Contact forces on a line: energy bounds for ABCD with masses 1 : 1 : 1 : 2

Particles on a continuous line, at zero total momentum, have H = Σpᵢ²/2mᵢ − Σgᵢⱼ δ(xᵢ − xⱼ), with ħ = 1, masses m_A = 1, m_B = 1, m_C = 1 and m_D = 2, and couplings g_AB = 3, g_AC = 1, g_AD = 3, g_BC = 4, g_BD = 1 and g_CD = 0. Bound the bottom E of the spectrum of ABCD, and test its stability.

Bounds given as decimals are rounded outwards (lower ones down, upper ones up), and decimal values of ε down. Percentages come from the printed numbers.

Pairs. If the kinetic energy is shared out as Σaᵢⱼpᵢⱼ², with pᵢⱼ conjugate to xᵢ − xⱼ, each attractive pair contributes at least −g²/4a. With μ the reduced mass, the naive a = 1/(6μ) drops the pairs' overall motion, and Hall and Post's a = (mᵢ + mⱼ)/(2μΣm) does not. Their optimized version also mixes spectators' momenta into each pᵢⱼ (particles are numbered alphabetically). Percentages are gaps to the best upper bound, relative to its size.
The attractive pairs AB, AC, AD, BC and BD get a = (1/3, 1/3, 1/4, 1/3, 1/4) and E ≥ −27/4 − 3/4 − 9 − 12 − 1 = −59/2 (131%), or a = (2/5, 2/5, 9/20, 2/5, 9/20) and E ≥ −45/8 − 5/8 − 5 − 10 − 5/9 = −785/36 (71%). With p₁₂ = (p₁ − p₂)/2 − (2/13)p₃ + (11/104)p₄, p₁₃ = (p₁ − p₃)/2 − (1/66)p₂ + (2/11)p₄, p₁₄ = (p₁ − p₄)/2 + (3/88)p₂ + (1/44)p₃, p₂₃ = (p₂ − p₃)/2 + (7/50)p₁ + (13/100)p₄ and p₂₄ = (p₂ − p₄)/2 − (4/55)p₁ + (9/55)p₃, the shares can be a = (0.6243, 0.2415, 0.5866, 0.8424, 0.2287), rounded down, and E ≥ −14.32 (12%).

Orderings. Cut space into the orderings of the particles, and split each contact's g into shares y and y′ for the two orderings that meet there. In one ordering, give the particles numbers u that step up by y from left to right. Completing the squares |∂ᵢΨ + 2mᵢuᵢΨ|², with Σmu shifted to 0, absorbs those shares and leaves the energy ε = −2[Σmu² − (Σmu)²/Σm], so E ≥ min ε. One choice is y = g/2. Another is Barta's, 2mᵢuᵢ = −∂ᵢ ln ψ for ψ = exp(−Σκᵢⱼ|xᵢ − xⱼ|) with κ = μg, and then ε is ψ's local energy. Mirror images are counted together.
Here κ = 3/2 (AB), 1/2 (AC), 2 (AD), 2 (BC), 2/3 (BD) and 0 (CD).
ordering | ε for y = g/2 | 2mu from ψ | its ε
ABCD | −102/5 | −4, −7/6, 5/2, 8/3 | −163/12
ABDC | −6 | −4, −7/6, 8/3, 5/2 | −163/12
ACBD | −83/5 | −4, −3/2, 17/6, 8/3 | −179/12
ACDB | −1 | −4, −3/2, 4/3, 25/6 | −73/4
ADBC | −83/5 | −4, 4/3, 1/6, 5/2 | −139/12
ADCB | −62/5 | −4, 4/3, −3/2, 25/6 | −73/4
BACD | −6 | −25/6, −1, 5/2, 8/3 | −169/12
BADC | −72/5 | −25/6, −1, 8/3, 5/2 | −169/12
BCAD | −22 | −25/6, 3/2, 0, 8/3 | −139/12
BDAC | −47/5 | −25/6, −4/3, 3, 5/2 | −67/4
CABD | −11 | −5/2, −3, 17/6, 8/3 | −161/12
CBAD | −182/5 | −5/2, −1/6, 0, 8/3 | −59/12
Halving is limited by CBAD, where u = (0, 2, 7/2, 5) and E ≥ −2[265/4 − (31/2)²/5] = −182/5 (185%). Barta's choice is limited by ACDB, and gives E ≥ −73/4 (43%).

Best shares. Maximizing min ε, with y + y′ ≥ g at each contact, is a convex problem, whose solution is rounded here. The last column compares its multipliers with the orderings' probabilities in the best one-term trial state, each rounded so that they add up to 1.
ordering | y | ε | probability
ABCD | 1.3, 1.86, −0.58 | −12.96 | 0.073 / 0.068
ABDC | 1.57, 1.07, 0.58 | −12.99 | 0.079 / 0.076
ACBD | 0.86, 2.14, −0.52 | −12.97 | 0.069 / 0.065
ACDB | 1.14, 0.81, 1.52 | −12.93 | 0.056 / 0.052
ADBC | 2.03, −0.07, 1.62 | −12.94 | 0.114 / 0.119
ADCB | 1.9, −0.81, 2.38 | −12.95 | 0.105 / 0.086
BACD | 1.7, 1.45, −0.42 | −12.92 | 0.068 / 0.065
BADC | 1.43, 1.26, 0.42 | −13.02 | 0.081 / 0.072
BCAD | 2.44, −0.45, 1.1 | −13.00 | 0.091 / 0.103
BDAC | 1.31, 1.74, −0.14 | −12.96 | 0.081 / 0.068
CABD | 0.14, 2.45, −0.31 | −13.00 | 0.084 / 0.085
CBAD | 1.56, 0.55, 0.97 | −13.07 | 0.099 / 0.141
So E ≥ −13.07, and with six decimals in y, E ≥ −12.98 (1.6%, 0.1 s).

Upper bounds. The state exp(−Σ c × gap between neighbours) is continuous if each rate c depends only on the two groups that the gap separates, and an ordering then has weight Π1/c, as does its mirror image.
Barta's ψ has c = 4 (A|BCD), 25/6 (B|ACD), 5/2 (C|ABD), 8/3 (D|ABC), 31/6 (AB|CD), 11/2 (AC|BD) and 8/3 (AD|BC), and the weighted mean of its ε gives E ≤ −12.29. Rates (3.8, 4, 2.9, 3.2, 5.2, 5.5, 3.3) give −12.64, and a sum of six such terms gives −12.77 (7.6 s).

Result. The same method bounds the fragments, whose energies are the break-up thresholds. For the whole cluster, −12.98 ≤ E ≤ −12.77. The thresholds obey E(ABC) ≥ −7.79, E(BC) + E(AD) ≥ −7.00, E(ABD) ≥ −6.98 and E(BCD) ≥ −4.48, and the rest are no lower than the last, so ABCD is stable by at least 4.9.